Onsager's bound for 24 ions in an anisotropic harmonic trap

24 classical point ions move in three dimensions: 12 of kind A (charge q = 1) and 12 of kind B (charge q = 4). A pair at distance r has the energy qq′/r, and the trap gives each particle q(x² + y² + 4z²)/2. Enclose the lowest energy E₀.

Bounds are rounded outwards (lower ones down, upper ones up), and the balanced spring constants down. Gaps come from the printed bounds.

Onsager's idea is to smear each charge over a ball of radius a. By Newton's theorem that can only lower the repulsions, and it adds the self-energy 3q²/(5a). The result is a charged fluid, whose energy is convex in its density, so it can't lie below the fluid's equilibrium.

The fluid. A uniform ellipsoid with charge Q = 60 cancels the trap if its semi-axes have the product 3Q/6 = 30 and its depolarizing factors are 1/6, 1/6 and 2/3. The semi-axes X, Y, Z = 4.67597, 4.67597, 1.37209 balance spring constants of 0.99999, 0.99999, 3.99995, just below the true ones, which keeps the bound valid. Its energy is 0.9Q² R_F(X², Y², Z²) = 3240 × 0.284774 ≈ 922.67, with Carlson's elliptic integral.

Smearing also raises a particle's trap energy by (3/5)qa². The two costs are least at a³ = (1/2)q, when the ball has the fluid's density, and then total 0.9q²/a. The table uses the unrounded a.
kind | a | cost each | cost in all
A | 0.7937 | 1.13393 | 13.61
B | 1.2599 | 11.42929 | 137.15
Subtracting 150.76 gives E₀ ≥ 771.91.

The best of 300 numerical descents gives 771.91 ≤ E₀ ≤ 774.61. Smearing adds 16.75 to each of its second moments Σqx², which the table compares with the fluid's.
axis | fluid's edge | farthest particle | fluid's moment | crystal's | smeared crystal's
x | 4.68 | 3.98 | 262.4 | 242.5 | 259.3
y | 4.68 | 4.11 | 262.4 | 242.8 | 259.6
z | 1.37 | 0.92 | 22.59 | 7.782 | 24.53

Overlapping balls account for 9.3% of the gap (uncertified, from unrounded values): 2 AA pairs within 1.59, the closest at 1.50 (under 0.1%); 32 AB pairs within 2.05, the closest at 1.58 (5.5%) and 21 BB pairs within 2.52, the closest at 2.07 (3.8%). The rest is the smeared crystal's energy above the fluid's. Relative to the correlation energy, 148.1, by which the crystal undercuts the 922.67 of the fluid, the gap is 1.8%. Other shapes, each at its best size, do no better:
smearing | lower bound | gap
hollow spheres | 764.3 | 7.0%
Gaussian clouds | 766.79 | 5.3%
balls of one radius, 1.193 | 768.83 | 3.9%

By the virial theorem the trap holds a third of E₀, so in any ground state its energy is between 257.30 and 258.21.